Lowest level of a polyomino of 17 squares with attractive walls

· · A · · ·
B C D E F ·
G H I J K L
M N O P Q ·

In the union of these 17 unit squares, a particle has the energy ∫|∇ψ|² + ∮αψ², so that ∂ψ/∂n + αψ = 0 on the boundary. Here α = −1.5 on every wall. Bound the lowest eigenvalue λ, in the continuum. Where is the coarse lower bound's slack?

Bounds are rounded outwards (lower ones down, upper ones up). Gaps come from the printed bounds.

A constant ψ gives λ ≤ (−1.5×20)/17 = −30/17. Along a straight run of squares, the energy per unit probability is at least the lowest level of an interval with the same length and end coefficients.

direction | runs | length | α at the ends | level ≥
along x | A | 1 | −1.5, −1.5 | −3.922
along x | BCDEF, MNOPQ | 5 | −1.5, −1.5 | −2.255
along x | GHIJKL | 6 | −1.5, −1.5 | −2.252
along y | ADIO | 4 | −1.5, −1.5 | −2.272
along y | BGM, CHN, EJP, FKQ | 3 | −1.5, −1.5 | −2.344
along y | L | 1 | −1.5, −1.5 | −3.922

No square's two runs are cheaper than A's, so slicing gives λ ≥ −6.194.

From above, try a piecewise bilinear ψ with these corner values:

 ·  ·  2  2  ·  ·  ·
 0  0  0  0  1  3  ·
 0  0  0  0  0  3 20
 0  0  0  0  0  3 20
 0  0  0  0  1  3  ·

Summed over A to Q, ∫|∇ψ|² = (24 + 0 + 0 + 0 + 4 + 40 + 0 + 0 + 0 + 0 + 54 + 1734 + 0 + 0 + 0 + 4 + 40)/6 = 950/3 and ∫ψ² = (48 + 0 + 0 + 0 + 4 + 130 + 0 + 0 + 0 + 0 + 108 + 5628 + 0 + 0 + 0 + 4 + 130)/36 = 1513/9. The integral of ψ² is 2240/3 where α = −1.5. So λ ≤ −7230/1513 ≤ −4.778.

Hersch's method gives each shared edge its own number p, and adds p∫ψ² over that edge to the energy on one side and −p∫ψ² on the other, which changes nothing in total. Each square then separates into intervals with these Robin coefficients at their ends (α at walls), and λ is at least the lowest square's level. The table gives each interval's two coefficients and its ground state, with rounded constants and coordinates measured within the square, and adds up the exact levels, each rounded down.

square | x ends: ground state | y ends: ground state | level ≥
A | (−1.5, −1.5): cosh(1.98x − 0.99) | (2.8, −1.5): sinh(1.45y + 0.57) | −3.922 − 2.098 = −6.020
B | (−1.5, −1.3): cosh(1.90(1−x) − 0.84) | (1.4, −1.5): cosh(1.51y + 1.7) | −3.620 − 2.267 = −5.887
C | (1.3, −1.9): cosh(1.92x + 0.83) | (2.5, −1.5): sinh(1.46y + 0.67) | −3.671 − 2.126 = −5.797
D | (1.9, 1): cos(1.49x − 0.90) | (2, −2.8): cosh(2.80y + 0.89) | 2.232 − 7.860 = −5.628
E | (−1, −1.6): cosh(1.87x − 0.60) | (0.6, −1.5): cosh(1.56y + 0.41) | −3.502 − 2.434 = −5.936
F | (1.6, −1.5): sinh(1.49x + 1.7) | (−1.4, −1.5): cosh(1.94y − 0.91) | −2.235 − 3.763 = −5.998
G | (−1.5, −1.5): cosh(1.98x − 0.99) | (0.9, −1.4): cosh(1.44y + 0.74) | −3.922 − 2.065 = −5.987
H | (1.5, −0.2): sin(0.829x + 0.50) | (0.4, −2.5): cosh(2.52y + 0.16) | 0.687 − 6.368 = −5.681
I | (0.2, −1.1): cosh(1.24x + 0.16) | (−0.6, −2): cosh(2.11y − 0.29) | −1.541 − 4.447 = −5.988
J | (1.1, −2.2): cosh(2.22x + 0.54) | (−0.2, −0.6): cosh(0.953y − 0.21) | −4.918 − 0.909 = −5.827
K | (2.2, −2.8): cosh(2.80x + 1.1) | (1.4, 1.4): cos(1.50y − 0.75) | −7.854 + 2.253 = −5.601
L | (2.8, −1.5): sinh(1.45x + 0.57) | (−1.5, −1.5): cosh(1.98y − 0.99) | −2.098 − 3.922 = −6.020
M | (−1.5, −0.4): cosh(1.68(1−x) − 0.24) | (−1.5, −0.9): cosh(1.78(1−y) − 0.56) | −2.822 − 3.177 = −5.999
N | (0.4, −1.7): cosh(1.76x + 0.23) | (−1.5, −0.4): cosh(1.68(1−y) − 0.24) | −3.113 − 2.822 = −5.935
O | (1.7, −1.8): cosh(1.80x + 1.8) | (−1.5, 0.6): cosh(1.56(1−y) + 0.41) | −3.251 − 2.434 = −5.685
P | (1.8, −1.8): exp(1.8x) | (−1.5, 0.2): cosh(1.60(1−y) + 0.13) | −3.240 − 2.556 = −5.796
Q | (1.8, −1.5): sinh(1.49x + 1.2) | (−1.5, −1.4): cosh(1.94(1−y) − 0.91) | −2.207 − 3.763 = −5.970

Hence λ ≥ −6.020, set by A and L. Subdividing tightens this. Each row below uses the optimal p on its grid for the lower bound, and Rayleigh–Ritz with piecewise biquadratic functions for the upper one. Graded parts grow as 1:3:5:… from both ends.

parts per side | numbers p | functions | lower | upper | gap/(−upper) | time
1 | 24 | 89 | −6.013 | −5.959 | 0.91% | 10 ms
2 equal | 116 | 313 | −6.012 | −5.982 | 0.50% | 30 ms
4 graded | 504 | 1169 | −5.9966 | −5.9898 | 0.11% | 70 ms
8 graded | 2096 | 4513 | −5.9928 | −5.9910 | 0.030% | 0.3 s
16 graded | 8544 | 17729 | −5.99167 | −5.99122 | 0.0075% | 1.3 s

With undivided squares, the best p makes all 17 levels equal, and their Lagrange multipliers act as probabilities. On the best trial state the 17 inequalities have a total slack of −5.99122 − (−6.013) ≈ 0.022. The shares, uncertified, are:

square | multiplier | trial probability | slack
L | 94.6% | 95.3% | 37.4%
A | 2.7% | 1.7% | 0.7%
K | 1.4% | 1.4% | 35.6%
F | 0.6% | 0.8% | 12.6%
Q | 0.6% | 0.7% | 12.3%
D | <0.1% | <0.1% | 0.7%
the other eleven together | 0.1% | 0.1% | 0.7%